Weighted clusters for the spin-1/2 J–Q model on a bond-depleted dice lattice, J = (1, 1, 1), Q = 0.5

Spins 1/2 sit on an infinite dice lattice with 1/6 of its bonds removed. Its 2D cell has nine sites (A1, A2, B1 to B3, C, D1 to D3), and C(−1,1) is C shifted by (−1,1) cells. Each cell's 15 bonds form three symmetry classes:
class 1, J₁ = 1: B1–C(−1,1), B2–C, B3–C (making three-arm stars)
class 2, J₂ = 1: A1–B1, A1–B2, A1–B3(0,1), A2–B1, A2–B2(−1,0), A2–B3 (making a connected net)
class 3, J₃ = 1: A1–D1, A1–D2, A1–D3(0,1), A2–D1(−1,0), A2–D2, A2–D3 (making a connected net)
H = Σ J Sᵢ·Sⱼ − Q Σ R counts each bond once, with Q = 0.5 and ħ = 1. Each cell has a term R on the rings A1–B1–A2–D2, A1–B2–A2(1,0)–D1 and A1–B3(0,1)–A2(0,1)–D3(0,1). On a ring 1–2–3–4, R = Π₁₂Π₃₄ + Π₁₄Π₂₃, with the singlet projector Πᵢⱼ = 1/4 − Sᵢ·Sⱼ. Bound the ground-state energy per site, e.

Bounds are rounded outwards (lower ones down, upper ones up). Unless stated otherwise, gaps and percentages come from the printed numbers.

Let c₁, c₂, c₃ be the means of ⟨S·S⟩ over each class and r that of ⟨R⟩ over the rings. Then e = (1/3)c₁ + (2/3)c₂ + (2/3)c₃ − (1/6)r. One bond has S·S = −3/4, 1/4 at total spin 0, 1, with levels −0.75, 0.25. R lies between 0 and 3/2. Term by term, e ≥ −2 × 0.75 = −1.5000.

Any state bounds e from above. These repeat a unit along the given cell vectors, perhaps with commuting or disjoint gates on top, so that interval arithmetic can evaluate them on the infinite lattice.
optimized unit | repeated by | e ≤
nine unentangled spins | (1,0) (0,1) | −0.5 + 10⁻⁶
one 15-site and one 12-site cluster | (1,0) (1,−3) | −0.6198
one 15-site and one 12-site cluster joined by five 4-site, one 3-site and one 2-site gate | (1,0) (1,−3) | −0.6646

For Anderson's cluster bound, spread one cell's total couplings, 3 for c₁, 6 for c₂, 6 for c₃ and −1.5 for r, over the matching terms in a cluster, to make an operator W. Averaged over its symmetry copies, ⟨W⟩ = 9e in the ground state, so e ≥ λ/9 for its lowest eigenvalue λ. The weights can be tuned, and other terms added with weights that cancel over equivalent places, since neither changes that average. These are six of 47 clusters tried with tuned weights, each the best trade-off of bound and simplicity in its size range, except V, picked as a weaker contrast:
I, a class-2 bond with five of its seven neighbours: A1, B1, D2, A2, D3(0,1), C(−1,1), D1
II, a class-2 bond with its seven neighbours: A1, B1, D2, A2, D3(0,1), B2, C(−1,1), B3(0,1), D1
III, a class-2 bond with its seven neighbours and two further sites: A1, B1, D2, A2, D3(0,1), B2, C(−1,1), B3(0,1), D1, A2(0,1), B2(−1,1)
IV, a class-2 bond with its seven neighbours and four further sites: A1, B1, D2, A2, D3(0,1), B2, C(−1,1), B3(0,1), D1, B3, C, A2(0,1), B2(−1,1)
V, C with its three neighbours and nine further sites: C, B2, B3, B1(1,−1), A1, A2, A1(0,−1), A2(1,0), A1(1,−1), A2(1,−1), D1, D3, D2(1,−1)
VI, a square with seven of its nine neighbours and three further sites: A1, B1, A2, D2, C(−1,1), B2, B3, C, D1(−1,0), D3(0,1), D1, D3, A1(−1,0), A2(0,1)

The table has certified lower bounds on e, with the number of free weights in brackets. The gap is from a row's best bound to the best trial state's energy, relative to 0.6438, that state's depth below the infinite-temperature energy −1/48.
cluster | sites | bonds by class | equal weights | tuned weights | added pair terms | added four-site terms | gap | seconds
I | 7 | 1+2+4 | −0.8596 | −0.8032 (4) | −0.8019 (7) | −0.8015 (15) | 21% | 0.1
II | 9 | 1+4+4 | −0.7995 | −0.7457 (6) | −0.7265 (17) | −0.7247 (93) | 9.3% | 4
III | 11 | 2+6+5 | −0.8004 | −0.7112 (11) | −0.6970 (31) | not run | 5.0% | 1
IV | 13 | 4+7+5 | −0.7879 | −0.7039 (14) | −0.6950 (49) | not run | 4.7% | 14
V | 13 | 3+6+6 | −0.9521 | none free | −0.8634 (1) | none free | 31% | 0.8
VI | 14 | 3+4+8 | −0.8177 | −0.7344 (5) | −0.7151 (19) | not run | 7.8% | 3
On IV, tuned weights close 68% of the gap from −0.7879 and added pair terms 7.2%. The 11 sites of III beat the 13 of V by 0.1664.

Number the sites of IV from 1 to 13. Each row's terms share its weight evenly.
for | terms | equal weight | mean in a ground state of that W | tuned weight
c₁ | 2–7 | 0.75 | −0.293 | 1.08
c₁ | 6–11 | 0.75 | −0.486 | 0.92
c₁ | 7–13 | 0.75 | −0.593 | 0.52
c₁ | 10–11 | 0.75 | −0.483 | 0.48
c₂ | 1–2 | 6/7 | −0.317 | 2.32
c₂ | 1–6 | 6/7 | −0.193 | 2.76
c₂ | 1–8 | 6/7 | −0.341 | 1.66
c₂ | 2–4 | 6/7 | −0.399 | −0.3
c₂ | 4–10 | 6/7 | −0.238 | 0.05
c₂ | 8–12 | 6/7 | −0.447 | −0.52
c₂ | 12–13 | 6/7 | −0.214 | 0.03
c₃ | 1–3 | 1.2 | −0.317 | 2.1
c₃ | 1–5 | 1.2 | −0.341 | 2.12
c₃ | 1–9 | 1.2 | −0.268 | 2.62
c₃ | 3–4 | 1.2 | −0.520 | −0.44
c₃ | 5–12 | 1.2 | −0.502 | −0.4
r | 1–2–4–3 | −0.75 | 0.974 | −0.76
r | 1–8–12–5 | −0.75 | 1.052 | −0.74
Equal weights let c₂ be −0.447 on 8–12 but −0.193 on the equivalent 1–6. Tuning gives these two terms the weights −0.52 and 2.8, and both means become −0.307 in a mixture of the tuned W's lowest states. For total Sᶻ = 1/2, 3/2, 5/2, 7/2, 9/2, W's lowest levels are −6.3347, −6.3347, −6.3347, −6.2131, −5.3273, and no other sector goes below the least of them. With these rounded weights, interval Cholesky factorization proves W ≥ −6.3348, so e ≥ −0.7039.

That optimum still tells apart operators that the lattice makes equivalent. Added terms equalize the sets (a), (b) and (c) in turn, each the best of up to four tried, using eleven of the 35 further free weights.
set | added terms | mean just before its turn | weight
(a) | S·S on 2–6 | 0.191 | −0.16
(a) | S·S on 2–8 | 0.212 | 0.16
(a) | S·S on 2–10 | 0.173 | −0.43
(a) | S·S on 6–8 | 0.218 | 0.38
(a) | S·S on 8–13 | 0.210 | 0.05
(b) | S·S on 2–5 | 0.212 | −0.79
(b) | S·S on 3–6 | 0.221 | −0.01
(b) | S·S on 3–10 | 0.213 | −0.15
(b) | S·S on 5–13 | 0.206 | 0.1
(b) | S·S on 8–9 | 0.243 | 0.85
(c) | S·S on 1–10 | −0.178 | 0.17
(c) | S·S on 1–13 | −0.169 | 0.34
(c) | S·S on 2–12 | −0.217 | −0.26
(c) | S·S on 4–6 | −0.241 | −0.25
The 18 earlier weights are now 1.24, 0.65, 0.62, 0.49, 2.1, 2.58, 1.99, −0.39, 0.06, −0.44, 0.1, 1.95, 2.18, 2.58, −0.53, −0.18, −0.91, −0.59. With this rounding, W ≥ −6.2786, so e ≥ −0.6977, a gain of 0.0062. With unrounded weights, the three steps bring 35.1%, 48.4% and 16.5% of the gain. The table's −0.6950 comes from a separate certificate, with all 49 free weights tuned to seven decimals.

The best lower bound is the table's entry for IV with added pair terms, whose certificate isn't printed. So −0.6950 ≤ e ≤ −0.6646, which is 0.1646 to 0.1950 below the unentangled state's −0.5. Diagonalizing 18 sites with periods (1,0) (1,−2) gives an uncertified −0.6769.
uncertified mean | optimum of cluster IV | best trial state | difference × coefficient in e
c₁ | −0.4469 | −0.3733 | 0.0245
c₂ | −0.3003 | −0.3001 | 0.0001
c₃ | −0.3373 | −0.3321 | 0.0035
r | 0.7257 | 0.7126 | 0.0022
The last column adds up to 0.0303, which differs from cluster IV's gap of 0.0304 owing to rounding.

Retuning cluster IV, without added terms, at other values of Q gives these bounds, beside its uncertified means:
Q | e ≥ | c₁ | c₂ | c₃ | r
−0.1 | −0.5635 | −0.47 | −0.30 | −0.35 | 0.66
0.1 | −0.6088 | −0.47 | −0.30 | −0.34 | 0.69
0.3 | −0.6557 | −0.46 | −0.30 | −0.34 | 0.71
0.7 | −0.7530 | −0.45 | −0.31 | −0.33 | 0.74
0.9 | −0.8027 | −0.45 | −0.31 | −0.33 | 0.75
1.3 | −0.9039 | −0.45 | −0.31 | −0.33 | 0.77
Used as a trial state at another Q, the original ground state has energy e + (−(1/3)r)(Q − 0.5), which can't be below that row's bound. Since e ≤ −0.6646, Q = 1.3 gives r ≤ (−0.9039 + 0.6646)/(−4/15) ≤ 0.898 and Q = −0.1 gives r ≥ (−0.5635 + 0.6646)/0.2 ≥ 0.505.